Stretching zero-point energy of ethyl selenocyanate

Consider the 9 bonds of ethyl selenocyanate (SMILES CC[Se]C#N), with the dihedral C–C–Se–C near 180°, leaving out all other motion: 1 is C–C (1.522 Å, a = 1.73 Å⁻¹); 2 is C–Se (1.996 Å, a = 1.55 Å⁻¹); 3 is C–Se (1.843 Å, a = 1.69 Å⁻¹); 4 is C–N (1.164 Å, a = 2.17 Å⁻¹); 5 and 6 are C–H (1.098 Å, a = 1.95 Å⁻¹); 7 and 8 are C–H (1.102 Å, a = 1.93 Å⁻¹); 9 is C–H (1.102 Å, a = 1.93 Å⁻¹). With Δrᵢ a bond's extension and aᵢ its Morse parameter, let xᵢ = aᵢΔrᵢ ∈ ℝ, pᵢ = −i∂/∂xᵢ and yᵢ = 1 − exp(−xᵢ). Wilson's kinetic matrix and B3LYP/def2-SVP force constants, rounded and without couplings under 0.4%, give symmetric matrices g and f. In cm⁻¹, H = p·gp + y·fy, with

p·gp = 8.409p₁² + 3.882p₂² + 4.615p₃² + 12.28p₄² + 68.95(p₅² + p₆²) + 67.54(p₇² + p₈² + p₉²) − 2.488p₁p₂ − 3.578(p₁p₅ + p₁p₆) − 3.496(p₁p₇ + p₁p₈) − 3.126p₁p₉ − 0.1391p₂p₃ − 2.465(p₂p₅ + p₂p₆) − 10.3p₃p₄ − 3.51p₅p₆ − 3.288p₇p₈ − 3.157(p₇p₉ + p₈p₉),
y·fy = 38320y₁² + 24020y₂² + 31270y₃² + 102300y₄² + 35620(y₅² + y₆²) + 35720(y₇² + y₈²) + 35650y₉² + 3806y₁y₂ + 908(y₁y₅ + y₁y₆) + 1184(y₁y₇ + y₁y₈) + 1213y₁y₉ + 1696y₂y₃ − 549.6y₂y₄ + 458.1(y₂y₅ + y₂y₆) − 573.5y₂y₉ + 3721y₃y₄ + 314.1y₅y₆ + 309.9y₇y₈ + 343.2(y₇y₉ + y₈y₉).

Bound its lowest eigenvalue E. All claims are about this model, not about experiment.

Bounds, including any figure marked "at least", are rounded outwards (lower ones down, upper ones up); within lower bounds, ε and d·η/2 are rounded up, and the bonds' energies down. The percentages below come from the printed numbers.

Uncoupled, each bond would be a Morse oscillator with energy √(gᵢᵢfᵢᵢ) − gᵢᵢ/4, in all 565.553 + 304.391 + 378.729 + 1117.753 + 2·1549.925 + 2·1536.347 + 1534.824 = 10073.794. Since |2gᵢⱼpᵢpⱼ| ≤ ε(gᵢᵢpᵢ² + gⱼⱼpⱼ²) for ε = |gᵢⱼ|/√(gᵢᵢgⱼⱼ), and likewise for f, paying for the cross terms leaves the shares (0.418, 0.613, 0.298, 0.315, 0.823, 0.823, 0.877, 0.877, 0.886) of the gᵢᵢ and (0.86, 0.874, 0.936, 0.961, 0.974, 0.974, 0.973, 0.973, 0.963) of the fᵢᵢ. So E ≥ 339.46 + 222.91 + 200.28 + 615.7 + 2·1388.92 + 2·1419.99 + 1418.35 = 8414.52, and with one quantum in bond 3 the next level is at least 8813.03.

Completing a square with any vector field F(x) gives p·gp ≥ div F − F·g⁻¹F. Take F = N(y − η) for a matrix N with diagonal d, so that div F = Σdᵢ(1 − yᵢ), and put η = f⁻¹d/2. What remains is a quadratic form, and

E ≥ tr N − d·η/2 whenever f − Nᵀg⁻¹N ⪰ 0.

For N = diag(384.4, 203.1, 148.4, 756.5, 1475.9, 1475.9, 1481.7, 1481.7, 1483.6) that matrix has the pivots 19200, 12500, 22300, 1200, 3030, 2150, 2530, 1860, 2.43, and E ≥ 8891.2 − 78.56. The choice N = √(gf) makes the matrix vanish. Its trace is half the sum of the harmonic frequencies 542.6, 588.4, 1120.3, 2287.1, 3044.5, 3101.5, 3132.2, 3137.2, 3167.0, which before their rounding is at least 10060.36. It has d = (558.74, 298.11, 314.47, 1100.40, 1566.38, 1566.38, 1552.45, 1552.45, 1551.00) and η = (0.00550, 0.00551, 0.00456, 0.00531, 0.0218, 0.0218, 0.0214, 0.0214, 0.0215), whose unrounded values give d·η/2 ≤ 90.09.

From above, take the product of exp(−bᵢ(1 − mᵢ)xᵢ + bᵢyᵢ), with b = (67.51, 78.66, 82.31, 91.27, 22.73, 22.73, 23, 23, 22.97) and means ⟨y⟩ = m = (0.00561, 0.00562, 0.0056, 0.00539, 0.0218, 0.0218, 0.0215, 0.0215, 0.0215). Its energy is 4992.43 (kinetic) + 4992.25 (variances) + 90.85 (m·fm). Ritz's method multiplies it by polynomials in y. Each distance below is to the best opposite bound, 9970.27 or 9970.60, relative to the anharmonic correction 90.09.

method | bound | distance | time
N diagonal | ≥ 8812.64 | 1290% | 50 ms
N on bonds that meet (37 entries) | ≥ 9959.8 | 12% | 100 ms
N full (81 entries) | ≥ 9970.27 | 0.37% | 60 ms
degree 0 (1 function) | ≤ 10075.6 | 117% | 70 ms
degree 2 (55 functions) | ≤ 9979.5 | 10% | 90 ms
degree 4 (715 functions) | ≤ 9971.4 | 1.3% | 200 ms
degree 6 (5005 functions) | ≤ 9970.60 | 0.37% | 600 ms

Temple's inequality cannot start, since 8813.03 is 1160 below the trial energy. So 9970.27 ≤ E ≤ 9970.60 for ethyl selenocyanate, and the uncoupled value is too high by at least 100.

Forcing some entries of N to zero, and maximizing its trace again, shows what the 5 kinds of pair with the largest |NᵢⱼNⱼᵢ| are worth; the loss is the fall in the lower bound. Couplings are relative to the geometric mean of the diagonal, and the correlation of the y's is the Ritz state's.

pairs | bonds | in g | in f | correlation | loss
(3,4) | C–Se, C–N | −0.684 | 0.033 | −0.355 | 500
(1,2) | C–C, C–Se | −0.218 | 0.063 | −0.139 | 69
(1,5) (1,6) | C–C, C–H | −0.074 | 0.012 | −0.039 | 80
(1,7) (1,8) | C–C, C–H | −0.073 | 0.016 | −0.040 | 71
(5,6) | C–H, C–H | −0.025 | 0.004 | −0.015 | 33

For other masses, recalculate the full N, and the Ritz value at degree 6 with b and m adapted to the new g. A deuteron on bond 5 makes g₅₅ = 37.17 and 9559.61 ≤ E ≤ 9559.94. A deuteron on bond 7 makes g₇₇ = 36.41 and 9563.86 ≤ E ≤ 9564.18. A deuteron on bond 9 makes g₉₉ = 36.41 and 9564.47 ≤ E ≤ 9564.79. In this model deuterium therefore prefers bond 5 (C–H), by at least 3.9 cm⁻¹.

Gaps and ratios use the printed bounds unless stated. Intermediate decimals and uncertified values are each rounded from full precision. The final lower bound is that of the full N, kept to eight decimals.